The fourth [3,1]Pᵉ level of four electrons on a many-valley donor of charge 6, by projecting the repulsion

In an isotropic effective-mass model, four electrons with spin and valley labels are bound to a fixed charge Z = 6. In the continuum and in effective hartree, H = Σᵢ(pᵢ²/2 − 6/rᵢ) + Σᵢ<ⱼ 1/rᵢⱼ. The sector [3,1]Pᵉ has an orbital function of Young symmetry [3,1] (three electrons can share an orbital, but not four), L = 1 and even parity, with multiplets at E₁ ≤ E₂ ≤ …. Enclose E₄.

Bounds and ranges are rounded outwards (lower ends down, upper ends up), with the blocks' levels rounded down. The shares kept and each step's gap come from the printed numbers.

Without repulsion the orbitals lie at −18/n², and [3,1]Pᵉ begins with 1s²2p² at −45; 1s²2p3p (two levels) at −42.5; 1s²2p4p (two levels) at −41.625. So E₄ ≥ −41.625. As Z → ∞ the fourth level becomes 1s²2p4p. The hydrogenic Slater integrals of 1s²2p4p, in units of Z, are F⁰ = 5/8 for 1s²; F⁰ = 59/243, G¹ = 112/2187 for 1s2p; F⁰ = 120149/1953125, G¹ = 270144/48828125 for 1s4p; F⁰ = 1457/26244, F² = 65/6561, G⁰ = 560/177147, G² = 2128/531441 for 2p4p.

For a projector P on pair functions, Cauchy–Schwarz gives 1/r₁₂ ≥ P(P r₁₂ P)⁻¹P (Bazley). With a single function this replaces ⟨1/r₁₂⟩ by 1/⟨r₁₂⟩. At Z = 6 the six pairs of 1s²2p4p [3,1]Pᵉ are:
pair | number | ⟨1/r₁₂⟩ | ⟨r₁₂⟩ | share kept
1s² [2]S | 1 | F⁰ = 3.750 | 0.3646 | 73%
1s2p [1,1]P° | 1.4902 | F⁰ − G¹/3 = 1.354 | 0.8969 | 82%
1s2p [2]P° | 0.5098 | F⁰ + G¹/3 = 1.559 | 0.8514 | 75%
1s4p [1,1]P° | 0.2504 | F⁰ − G¹/3 = 0.3580 | 3.845 | 73%
1s4p [2]P° | 1.7496 | F⁰ + G¹/3 = 0.3802 | 3.842 | 68%
2p4p [1,1]Pᵉ | 0.2594 | F⁰ − F²/5 + G⁰ − G²/5 = 0.3354 | 3.938 | 76%
2p4p [2]Pᵉ | 0.7406 | F⁰ − F²/5 − G⁰ + G²/5 = 0.3071 | 3.951 | 82%
Summed over pairs, that keeps 5.78 of a repulsion of 7.63.

Let P cover all pairs from 1s, 2p–4p, so that an electron outside this set feels no repulsion. Lower all omitted orbitals of each l to the first of them, written for instance ≥3d (Fox). This comparison Hamiltonian splits into blocks. The inner block, with all four in the set, has 72 states, starting at −36.892, −36.060, −35.956 and −35.494. The others have infinitely degenerate levels. Here are the lowest few, one for each symmetry of the core, which is named by its largest component:
1s² [2]S + ≥3d, ≥3d: −33.241 − 18/9 − 18/9 ≥ −37.241
1s²2p [2,1]P° + ≥5p: −35.455 − 18/25 ≥ −36.175
1s²2p [3]P° + ≥5p: −35.369 − 18/25 ≥ −36.089
The first undercuts −35.494, so E₄ ≥ −37.241.

Next we add hydrogenic shells or compact orbitals r^(l+j) exp(−12r), j = 0, 1, …, whose one-electron levels are also replaced by lower bounds. Compact (1,1) means one s and one p in all. At each step E₄ lies above the lesser of the two block columns, and below full CI in the same orbitals, all verified in interval arithmetic. Gaps are relative to 6.850, the best CI energy's rise above −41.625, and times leave out the integrals and the other moves.
step | added | states | inner block's fourth level | lowest other block | CI | gap | seconds | other moves tried, and their gaps
1 | 1s, 2p–4p | 72 | −35.494 | [2]S + ≥3d, ≥3d at −37.241 | −33.744 | 51% | 0.5 | –
2 | 5p–6p, 3d | 709 | −35.761 | [2,1]P° + ≥7p at −35.811 | −34.580 | 18% | 0.4 | compact (1,1): 42%
3 | compact (1,1) | 1513 | −35.200 | [2,1]P° + ≥7p at −35.250 | −34.650 | 8.8% | 0.5 | 7p: 17%
4 | compact (2,2,1) | 4157 | −34.992 | [2,1]P° + ≥7p at −35.045 | −34.728 | 4.6% | 1.4 | 7p: 8.0%
5 | compact (3,3,2,1) | 12341 | −34.909 | [2,1]P° + ≥7p at −34.966 | −34.760 | 3.0% | 4.8 | 7p: 3.8%
6 | 7p | 16423 | −34.908 | [2,1]P° + ≥8p at −34.879 | −34.761 | 2.1% | 5.7 | compact (5,4,3,2): 2.2%
7 | compact (5,4,3,2) | 40627 | −34.870 | [2,1]P° + ≥8p at −34.842 | −34.775 | 1.4% | 17 | 8p: 2.1%; 4d: 2.1%
Step 2 moves the limiting block's ≥3d to ≥4d for two electrons, worth 18(1/9 − 1/16 + 1/9 − 1/16) = 1.75, and the bound, now set by [2,1]P° + ≥7p, gains 1.430. Step 6 moves the limiting block's ≥7p to ≥8p, worth 18(1/49 − 1/64) = 0.0861, and the bound, now set by the inner block, gains 0.058. Thus −34.870 ≤ E₄ ≤ −34.775, from step 7.

These diagnostics are uncertified, and use unrounded values. The last CI state's repulsion of 6.02 comes mainly from the pair symmetries below. The fourth column is the share that the projection misses in each step's own CI state. The last is how far the fourth inner level, whichever state that then is, falls if this symmetry's repulsion is dropped.
symmetry | pairs | repulsion | missed at steps 1–7 | fall
[2]S | 1.00 | 3.43 | 26%, 26%, 6.4%, 3.0%, 2.1%, 2.1%, 1.7% | 3.52
[1,1]P° | 1.73 | 1.49 | 4.9%, 5.7%, 3.7%, 2.0%, 0.93%, 0.93%, 0.43% | 1.57
[2]P° | 2.26 | 0.928 | 5.9%, 6.8%, 4.3%, 2.3%, 1.2%, 1.2%, 0.80% | 2.39
[2]Pᵉ | 0.74 | 0.120 | 9.3%, 1.6%, 1.6%, 1.5%, 1.4%, 1.4%, 1.2% | 0.149
[1,1]Pᵉ | 0.26 | 0.0543 | 7.6%, 3.2%, 3.1%, 3.0%, 2.7%, 2.7%, 2.2% | 0.138
In all 0.074 is missed, 78% of it in [2]S pairs, against a last gap of 0.095. Traces aside, the CI state (in brackets, the inner block's) has 1.999 (1.999) s and 2.001 (2.001) p electrons, and in unscreened orbitals it includes 64% (64%) 1s²2p5p, 11% (9.4%) 1s²3p5p, 9.4% (7.8%) 1s²2p6p and 7.1% (8.0%) 1s²2p3p.

A core with L = 0 and even parity can't couple with a free electron to Pᵉ. The [3,1]Pᵉ continuum starts at the lowest [2,1]P° level of three electrons, which a separate calculation puts in [−34.483, −34.482]. So E₄ is bound by 0.292 to 0.388. Step 7's other eigenvalues put E₁ in [−35.899, −35.777], E₂ in [−35.141, −35.037] and E₃ in [−35.031, −34.920]. With the inner block's next level in place of its fourth, the best step gives only E₅ ≥ −34.842, which proves no gap above E₄.

Beyond first order, Δ = E₄ + (37/32)Z² − 1.27206Z lies in [−0.878, −0.782]. Projection and CI at other charges give:
Z = 4 (1s, 2p–8p, 3d–4d, 4f + 14 compact): E₄ in [−14.330, −14.211], Δ in [−0.919, −0.799]
Z = 10 (1s, 2p–7p, 3d + 14 compact): E₄ in [−103.871, −103.658], Δ in [−0.967, −0.753]